⁹⁸Zr in the d5/2–s1/2–d3/2–g7/2 shell model with a Gaussian force

⁹⁸Zr is modelled as eight neutrons outside an inert ⁹⁰Zr core, in the finite basis of the orbits 1d5/2, 2s1/2, 1d3/2 and 0g7/2 at ε = 0, 1.2, 2 and 2.2 MeV. They interact only through the force v exp(−r₁₂²/(0.6 b)²), for oscillator orbitals of length b, with v = −48 MeV in spin singlets and 24 MeV in triplets. Bound the ground-state energy E, the lowest of 12,022 levels.

Bounds are rounded outwards (lower ones down, upper ones up). Gaps come from the printed numbers, and each set of other percentages is rounded to sum to 100%, counting any unlisted rest.

Some diagonal elements of the interaction V, in MeV:
d5/2–d5/2, J = 0, 2, 4: −0.82, −0.16, −0.06
d5/2–s1/2, J = 2, 3: −0.34, 0.15
d5/2–d3/2, J = 1…4: 0.20, −0.004, 0.09, −0.50
s1/2–s1/2, J = 0: −0.86
s1/2–d3/2, J = 1, 2: 0.15, −0.18
d3/2–d3/2, J = 0, 2: −0.48, −0.08
Between J = 0 pairs in d5/2, s1/2, d3/2, g7/2, V ≈ [−0.82, −0.32, −0.84, −0.47; −0.32, −0.86, −0.26, −0.21; −0.84, −0.26, −0.48, −0.31; −0.47, −0.21, −0.31, −0.76].

Average over all determinants of (d5/2)⁶ (s1/2)². Pair counts times means of the unrounded V are 15·(−0.14393) for d5/2–d5/2, 12·(−0.05614) for d5/2–s1/2 and 1·(−0.85746) for s1/2–s1/2. With Σε = 2.4, this centroid gives E ≤ −1.29.

H is the sum over 28 pairs of V + (ε₁ + ε₂)/7, whose lowest eigenvalues are at least −1.722 (J = 0), −0.848 (J = 2), −0.484 (J = 4) and −0.345 (J = 0). So E ≥ 28·(−1.722) ≥ −48.22. By Yang's bound one pair state holds at most 8·14/(2·20) = 14/5 pairs, so filling the multiplets gives E ≥ (14/5)·(−1.722) + 14·(−0.848) + (56/5)·(−0.484) ≥ −22.12.

Minimizing ⟨H⟩ over two-body density matrices that obey necessary conditions gives a lower bound. Coupled to good angular momentum, the matrix has 94 entries. D, Q and G require ⟨O†O⟩ ≥ 0 for O = aa, a†a† and a†a, and T1 and T2 require ⟨O†O + OO†⟩ ≥ 0 for a†a†a† and a†a†a, in blocks labelled by the rank of O. Where a row's optimum clearly violates a block not yet imposed, one is named.
conditions | blocks, largest size | E ≥ | gap | violated eigenvalue | time
D | 7, 8 | −48.192 | 2317% | G(1): −4.3 | 30 ms
DQ | 14, 8 | −46.064 | 2211% | G(1): −3.0 | 50 ms
DG | 15, 13 | −2.072 | 11% | Q(0): −0.13 | 80 ms
DQG | 22, 13 | −1.983 | 6.7% | T2(1/2): −0.021 | 90 ms
+T1 | 31, 28 | −1.945 | 4.8% | T2(5/2): −0.012 | 0.2 s
+T2 | 41, 89 | −1.873 | 1.2% | – | 2 s
From above, Hartree–Fock (40 ms) gives −1.290, seniority 0 (20 states, 10 ms) gives −1.757 and diagonalization (12,022 states, 0.6 s) gives −1.849. So −1.873 ≤ E ≤ −1.849 MeV, with the lower bound from the +T2 row, whose own certificate isn't printed. Gaps to that upper bound are shares of 2.00 MeV, the depth of V's lowest eigenvalue.

In the trial state, the DQG certificate's squares make up its gap of 0.134 MeV (G 55%, Q 26%, D 19%). Of its 8 G blocks, these matter most. Listed, from unrounded values, are the lowest eigenvalue at the DQ optimum, the MeV lost if the block is dropped, its squares' value in the trial state, and the main transitions in its leading square.
block | eigenvalue | loss | value | transitions
(1) | −3.00 | 5.8 | 0.03 | 42% d3/2→d5/2, 33% d5/2→d5/2, 11% s1/2→s1/2
(3) | −3.00 | 0.22 | 0.02 | 37% d5/2→d5/2, 29% s1/2→d5/2, 20% d3/2→d5/2
(2) | −3.00 | 0.021 | 0.01 | 42% g7/2→d3/2, 28% g7/2→d5/2, 10% d3/2→d5/2
(4) | −3.00 | 0.013 | 0.01 | 64% g7/2→d5/2, 19% g7/2→s1/2, 11% d3/2→d5/2

The orbits' occupations (uncertified), and the number of pairs in the fullest J = 0 state, with I the total spin:
optimum | d5/2 | s1/2 | d3/2 | g7/2 | pairs | ⟨I²⟩
DQ | 3.00 | 1.00 | 2.00 | 2.00 | 28.00 | −396.0
DQG | 5.72 | 1.73 | 0.39 | 0.16 | 1.28 | 0.02
+T1 | 5.73 | 1.74 | 0.39 | 0.14 | 1.29 | 0.1
+T2 | 5.76 | 1.76 | 0.36 | 0.11 | 1.25 | 0.2
Hartree–Fock | 6.00 | 2.00 | 0 | 0 | 1.00 | 0
seniority 0 | 5.77 | 1.74 | 0.40 | 0.10 | 1.30 | 0
diagonalization | 5.77 | 1.78 | 0.35 | 0.10 | 1.24 | 0

The lowest level of each of these spins, with the same H, has these two lower bounds and upper bound:
I | DQG | +T2 | E ≤
0 | −1.99 | −1.86 | −1.84
2 | −1.85 | −1.69 | −0.75
4 | −1.48 | −1.16 | 0.02
6 | −0.88 | −0.31 | 0.90
8 | −0.02 | 0.86 | 2.01
10 | 1.13 | 2.37 | 3.21
Above the I = 0 level, I = 2 lies at 0.15 to 1.11, I = 4 lies at 0.68 to 1.88 and I = 6 lies at 1.53 to 2.76 MeV, and I = 8 and 10 lie above it too.